NH₃⁹⁺ as a trapezoid: a two-sided bound from Temple's inequality, with the next level bounded by Sturmians

An electron moves around these fixed nuclei, with positions (x, y, z) in bohr:
  1: charge 7 at (−0.001, 0.002, 0)
  2: charge 1 at (−0.001, −0.278, 0)
  3: charge 1 at (0.243, 0.142, 0)
  4: charge 1 at (0.243, −0.418, 0)
E is the ground-state energy. In atomic units, without the constant repulsion between the nuclei, H = −∇²/2 + V, where V is the sum over the nuclei of −(charge)/(distance from the nucleus). Write Δ for ∇².
A variational calculation with many Gaussians gives E ≈ −33.432 (computed). It guides the search, but the proof does not rely on it. The task is to bound E from both sides, without a basis set. Proved bounds are rounded outwards at each step, and the window comes from the printed bounds.

Let E₁ be the next level among states that are even in z, as the lowest one is. On these states (H − E)(H − E₁) ≥ 0, as no level lies between. For a trial state with mean ⟨H⟩ < E₁ and variance σ² = ⟨H²⟩ − ⟨H⟩², that gives
  ⟨H⟩ − σ²/(E₁ − ⟨H⟩) ≤ E ≤ ⟨H⟩ (Temple's inequality).
E₁ may be replaced by a proved lower bound that is still above ⟨H⟩, but not by a variational estimate, which is too high. So first bound E₁ from below.

Let T = (k² − ∇²)/2. By the Birman–Schwinger principle, H has as many levels below −k²/2 as −kT⁻¹V has eigenvalues above k. For one nucleus of charge Z, that operator's eigenvalues are Z/n, and its eigenfunctions are the Sturmians of shell n, which are hydrogen-like orbitals that all have the exponent k. Keep the shells n ≤ N on each nucleus, and raise its other eigenvalues to Z/(N + 1). In the inner product ⟨f|T|g⟩, that gives
  −kT⁻¹V ≤ C + F,
where the number C is the sum of Z/(N + 1) over the nuclei, and F is the sum of Z(1/n − 1/(N + 1)) times the projection on each shell that is kept. F has finite rank, so its eigenvalues are those of a small matrix of the Sturmians' overlaps. These are polynomials times exponentials, such as (1 + kR) exp(−kR) for two 1s Sturmians a distance R apart. If C plus F's second largest eigenvalue on these states is at most k, then E₁ ≥ −k²/2. Here are the smallest such k, rounded up, as shells are added:
  N | size of the matrix | C | k | F's two largest eigenvalues | −k²/2, rounded down
  1 | 4 | 5.000 | 5.6 | 3.857, 0.596 | −16
  2 | 16 | 3.333 | 5.17 | 5.434, 1.830 | −14
One more step, not shown, raises the bound by less than 5% of its distance from the computed E, so it is not kept. At k = 5.17, the condition was verified in interval arithmetic, which proves E₁ ≥ −14.

Terms that are alike share a coefficient, and are written as sums:
  Σ is over all the nuclei
  Σ_A is over nucleus 1
  Σ_B is over nucleus 2
  Σ_D is over nucleus 4
  Σ_K is over the pair (1, 2), 0.28 apart
  Σ_L is over the pair (1, 3), 0.28 apart
  Σ_M is over the pair (2, 4), 0.28 apart
  Σ_N is over the pair (3, 4), 0.56 apart
Inside a sum, a is the electron's distance from the first nucleus and b from the second. So |∇a| = 1 and Δa = 2/a, and c = ∇a·∇b is the cosine of the angle between the directions to the two nuclei. Also r² = x² + y² + z².

Now take ψ = P, with P a combination of Slater-like functions, so that Hψ = VP − ΔP/2. The variance is the mean square of Hψ/ψ − ⟨H⟩, the deviation of the local energy. The tables of regions show where that is large, but do not steer the search. Each round scans a fixed list of functions, with exponents and constants sized from the variational calculation, skipping any that are nearly combinations of those in use. Of the candidates that do not raise ⟨H⟩ too far, it keeps the one that gives the least σ². The others shown are sampled afterwards, favouring a low σ² or ⟨H⟩ but leaving out near-ties with the one kept. These rounds are only computed, and the last state is then treated rigorously.

Using the computed E, draw an exponent at random near 0.9√(−2E), and round it. Start with equal orbitals on all the nuclei, P = Σ(exp(−7.3a)).
Then ⟨H⟩ ≈ −23.2 and σ² ≈ 860. Temple's correction is about 860/9.2 ≈ 93.

Round 1. The variance comes from these regions:
  region | probability | share of σ² | mean deviation there
  within 0.1 of nucleus 1 | 5% | 8% | −37
  within 0.1 of nucleus 2 | 5% | 23% | 40
  within 0.1 of nucleus 3 | 3% | 25% | 50
  within 0.1 of nucleus 4 | 3% | 30% | 60
  in between | 69% | 13% | −5
  over 0.3 from every nucleus | 15% | 1% | −6
Some of the candidates have these Laplacians:
  f = Σ_K(exp(−3.65a − 3.65b)/(a + b)), Δf = Σ_K((−7.3/(a(a + b)) − 7.3/(b(a + b)) + 26.645(1 + c)/(a + b) − 2/(a(a + b)²) − 2/(b(a + b)²) + 14.6(1 + c)/(a + b)² + 4(1 + c)/(a + b)³) exp(−3.65a − 3.65b)).
  f = exp(−10√(0.03 + r²)), Δf = (100r²/(0.03 + r²) + 10r²/((0.03 + r²)√(0.03 + r²)) − 30/√(0.03 + r²)) exp(−10√(0.03 + r²)).
  f = Σ_A(exp(−7.3a)), Δf = Σ_A((53.29 − 14.6/a) exp(−7.3a)).
  f = Σ_K(b exp(−7.3a)), Δf = Σ_K((2/b − 14.6b/a + 53.29b − 14.6c) exp(−7.3a)).
With the coefficients that minimize σ² for each of the 90 candidates, the results include:
  function | its coefficient | ⟨H⟩ | σ²
  Σ_K(exp(−3.65a − 3.65b)/(a + b)) | 0.25 | −24.33 | 844
  exp(−10√(0.03 + r²)) | 14 | −31.38 | 476
  z² exp(−7.3√(0.03 + r²))/(0.03 + r²) | 3.8 | −24.43 | 785
  Σ_A(exp(−7.3a)) | 41 | −33.35 | 6.38
  Σ_K(b exp(−7.3a)) | 39 | −29.93 | 147
Keep Σ_A(exp(−7.3a)). Rounded, P = Σ(exp(−7.3a)) + 40 Σ_A(exp(−7.3a)).
Then ⟨H⟩ ≈ −33.35 and σ² ≈ 6.4. Temple's correction is about 6.4/19 ≈ 0.34.

Round 2. The variance comes from these regions:
  region | probability | share of σ² | mean deviation there
  within 0.1 of nucleus 1 | 17% | 35% | 1.6
  within 0.1 of nucleus 2 | 1% | 5% | −5
  within 0.1 of nucleus 3 | 1% | 2% | −2.9
  within 0.1 of nucleus 4 | under 0.5% | 13% | 17
  in between | 69% | 37% | −0.6
  over 0.3 from every nucleus | 12% | 8% | 1.8
Some of the candidates have these Laplacians:
  f = Σ_M(exp(−7.3b)/(0.5 + a)), Δf = Σ_M((−14.6/(b(0.5 + a)) + 53.29/(0.5 + a) − 2/(a(0.5 + a)²) + 14.6c/(0.5 + a)² + 2/(0.5 + a)³) exp(−7.3b)).
  f = Σ_M((a + b)² exp(−3.65a − 3.65b)), Δf = Σ_M((4(a + b)/a − 7.3(a + b)²/a + 4(a + b)/b − 7.3(a + b)²/b + 4(1 + c) − 29.2(1 + c)(a + b) + 26.645(1 + c)(a + b)²) exp(−3.65a − 3.65b)).
  f = exp(−10√(0.1 + r²)), Δf = (100r²/(0.1 + r²) + 10r²/((0.1 + r²)√(0.1 + r²)) − 30/√(0.1 + r²)) exp(−10√(0.1 + r²)).
  f = Σ_K(exp(−5.84a − 1.46b)), Δf = Σ_K((−11.68/a − 2.92/b + 2.1316(17 + 8c)) exp(−5.84a − 1.46b)).
  f = Σ_L((a² − b²) exp(−20a)), Δf = Σ_L((−120a + 40b²/a + 400a² − 400b² + 80bc) exp(−20a)).
  f = Σ_B(exp(−20a)), Δf = Σ_B((400 − 40/a) exp(−20a)).
With the coefficients that minimize σ² for each of the 89 candidates, the results include:
  function | its coefficient | ⟨H⟩ | σ²
  Σ_M(exp(−7.3b)/(0.5 + a)) | −0.58 | −33.355 | 5.25
  Σ_M((a + b)² exp(−3.65a − 3.65b)) | no gain (meaning under about 1%)
  exp(−10√(0.1 + r²)) | 35 | −33.348 | 3.77
  Σ_K(exp(−5.84a − 1.46b)) | 15 | −33.369 | 2.60
  Σ_L((a² − b²) exp(−20a)) | 14 | −33.349 | 4.28
  Σ_B(exp(−20a)) | no gain
  Σ_K(b exp(−7.3a)) | −8.1 | −33.375 | 5.63
Keep Σ_K(exp(−5.84a − 1.46b)). Rounded, P = Σ(exp(−7.3a)) + 50 Σ_A(exp(−7.3a)) + 15 Σ_K(exp(−5.84a − 1.46b)).
Then ⟨H⟩ ≈ −33.37 and σ² ≈ 2.6. Temple's correction is about 2.6/19 ≈ 0.14.

Round 3. The variance comes from these regions:
  region | probability | share of σ² | mean deviation there
  within 0.1 of nucleus 1 | 17% | 5% | −0.1
  within 0.1 of nucleus 2 | 1% | 1% | −1.1
  within 0.1 of nucleus 3 | 1% | 15% | −6
  within 0.1 of nucleus 4 | under 0.5% | 8% | 8
  in between | 69% | 50% | −0.2
  over 0.3 from every nucleus | 12% | 21% | 2.0
Some of the candidates have these Laplacians:
  f = Σ_L(b exp(−7.3a)), Δf = Σ_L((2/b − 14.6b/a + 53.29b − 14.6c) exp(−7.3a)).
  f = Σ_L(b² exp(−7.3a)), Δf = Σ_L((6 − 14.6b²/a + 53.29b² − 29.2bc) exp(−7.3a)).
  f = Σ_D(exp(−7.3a)), Δf = Σ_D((53.29 − 14.6/a) exp(−7.3a)).
  f = Σ_M(ab exp(−10a − 10b)), Δf = Σ_M((2a/b + 2b/a − 20a(2 + c) − 20b(2 + c) + 2c + 200ab(1 + c)) exp(−10a − 10b)).
With the coefficients that minimize σ² for each of the 88 candidates, the results include:
  function | its coefficient | ⟨H⟩ | σ²
  Σ_L(b exp(−7.3a)) | −25 | −33.423 | 0.687
  Σ_L(b² exp(−7.3a)) | −29 | −33.421 | 1.11
  Σ_D(exp(−7.3a)) | −0.67 | −33.374 | 2.21
  Σ_M(ab exp(−10a − 10b)) | 150 | −33.369 | 2.49
Keep Σ_L(b exp(−7.3a)). Rounded, P = Σ(exp(−7.3a)) + 65 Σ_A(exp(−7.3a)) + 25 Σ_K(exp(−5.84a − 1.46b)) − 25 Σ_L(b exp(−7.3a)).
Then ⟨H⟩ ≈ −33.423 and σ² ≈ 0.69. Temple's correction is about 0.69/19 ≈ 0.036.

Round 4. The variance comes from these regions:
  region | probability | share of σ² | mean deviation there
  within 0.1 of nucleus 1 | 17% | 20% | 0.1
  within 0.1 of nucleus 2 | 1% | 2% | −0.5
  within 0.1 of nucleus 3 | 1% | 13% | −2.4
  within 0.1 of nucleus 4 | under 0.5% | 16% | 5
  in between | 70% | 37% | −0.1
  over 0.3 from every nucleus | 11% | 12% | 0.7
Some of the candidates have these Laplacians:
  f = Σ_M((a − b)² exp(−3.65a − 3.65b)), Δf = Σ_M((4(a − b)/a − 7.3(a − b)²/a − 4(a − b)/b − 7.3(a − b)²/b + 4(1 − c) + 26.645(1 + c)(a − b)²) exp(−3.65a − 3.65b)).
  f = Σ_N((b² − a²) exp(−10b)), Δf = Σ_N((20a²/b − 60b − 100a² + 40ac + 100b²) exp(−10b)).
  f = Σ_L(exp(−3.65a − 7.3b)), Δf = Σ_L((−7.3/a − 14.6/b + 13.3225(5 + 4c)) exp(−3.65a − 7.3b)).
  f = Σ_K(exp(−7.3a)/(0.5 + b)), Δf = Σ_K((−14.6/(a(0.5 + b)) + 53.29/(0.5 + b) − 2/(b(0.5 + b)²) + 14.6c/(0.5 + b)² + 2/(0.5 + b)³) exp(−7.3a)).
With the coefficients that minimize σ² for each of the 87 candidates, the results include:
  function | its coefficient | ⟨H⟩ | σ²
  Σ_M((a − b)² exp(−3.65a − 3.65b)) | −12 | −33.425 | 0.473
  Σ_N((b² − a²) exp(−10b)) | 1.6 | −33.424 | 0.484
  Σ_L(exp(−3.65a − 7.3b)) | 2.3 | −33.422 | 0.566
  Σ_K(exp(−7.3a)/(0.5 + b)) | no gain
  Σ_L((a² − b²) exp(−20a)) | −9.4 | −33.426 | 0.548
  exp(−10√(0.1 + r²)) | −6.8 | −33.424 | 0.672
Keep Σ_M((a − b)² exp(−3.65a − 3.65b)). Rounded, P = Σ(exp(−7.3a)) + 47 Σ_A(exp(−7.3a)) + 18 Σ_K(exp(−5.84a − 1.46b)) − 18 Σ_L(b exp(−7.3a)) − 12 Σ_M((a − b)² exp(−3.65a − 3.65b)).
Then ⟨H⟩ ≈ −33.425 and σ² ≈ 0.47. Temple's correction is about 0.47/19 ≈ 0.025.

Round 5. The variance comes from these regions:
  region | probability | share of σ² | mean deviation there
  within 0.1 of nucleus 1 | 17% | 29% | within ±0.05
  within 0.1 of nucleus 2 | 1% | 6% | −1.2
  within 0.1 of nucleus 3 | 1% | 4% | −1.0
  within 0.1 of nucleus 4 | under 0.5% | 5% | 2.9
  in between | 70% | 38% | −0.1
  over 0.3 from every nucleus | 11% | 18% | 0.7
Some of the candidates have these Laplacians:
  f = Σ_N(a² exp(−7.3b)), Δf = Σ_N((6 − 14.6a²/b + 53.29a² − 29.2ac) exp(−7.3b)).
  f = y exp(−7.3√(0.03 + r²))/(0.03 + r²), Δf = (−36.5y/((0.03 + r²)√(0.03 + r²)) − 10y/(0.03 + r²)² + 53.29r²y/(0.03 + r²)² + 36.5r²y/((0.03 + r²)²√(0.03 + r²)) + 8r²y/(0.03 + r²)³) exp(−7.3√(0.03 + r²)).
  f = Σ_A(a³ exp(−7.3a)), Δf = Σ_A((12a − 58.4a² + 53.29a³) exp(−7.3a)).
  f = Σ_M(exp(−7.3a − 3.65b)), Δf = Σ_M((−14.6/a − 7.3/b + 13.3225(5 + 4c)) exp(−7.3a − 3.65b)).
With the coefficients that minimize σ² for each of the 86 candidates, the results include:
  function | its coefficient | ⟨H⟩ | σ²
  Σ_L((a² − b²) exp(−20a)) | −7.2 | −33.4283 | 0.309
  Σ_K(exp(−7.3a)/(0.5 + b)) | 1.7 | −33.4268 | 0.419
  Σ_N(a² exp(−7.3b)) | −1.1 | −33.4252 | 0.388
  y exp(−7.3√(0.03 + r²))/(0.03 + r²) | −0.14 | −33.4258 | 0.460
  Σ_A(a³ exp(−7.3a)) | −17 | −33.4272 | 0.401
  Σ_M(exp(−7.3a − 3.65b)) | 0.53 | −33.4253 | 0.453
Keep Σ_L((a² − b²) exp(−20a)). Rounded, P = Σ(exp(−7.3a)) + 47 Σ_A(exp(−7.3a)) + 22 Σ_K(exp(−5.84a − 1.46b)) − 21 Σ_L(b exp(−7.3a)) − 14 Σ_M((a − b)² exp(−3.65a − 3.65b)) − 7 Σ_L((a² − b²) exp(−20a)).
Then ⟨H⟩ ≈ −33.428 and σ² ≈ 0.31. Temple's correction is about 0.31/19 ≈ 0.016.
One more round still finds a gain, but only five rounds were planned, so stop here.

For the last state kept, integration with interval arithmetic on boxes, with separate bounds at the nuclei and far away, gives −33.4294 ≤ ⟨H⟩ ≤ −33.4268 and σ² ≤ 0.313. Temple's correction is at most 0.313/19.4 ≤ 0.0162, which proves −33.4456 ≤ E ≤ −33.4268, a window of 0.019.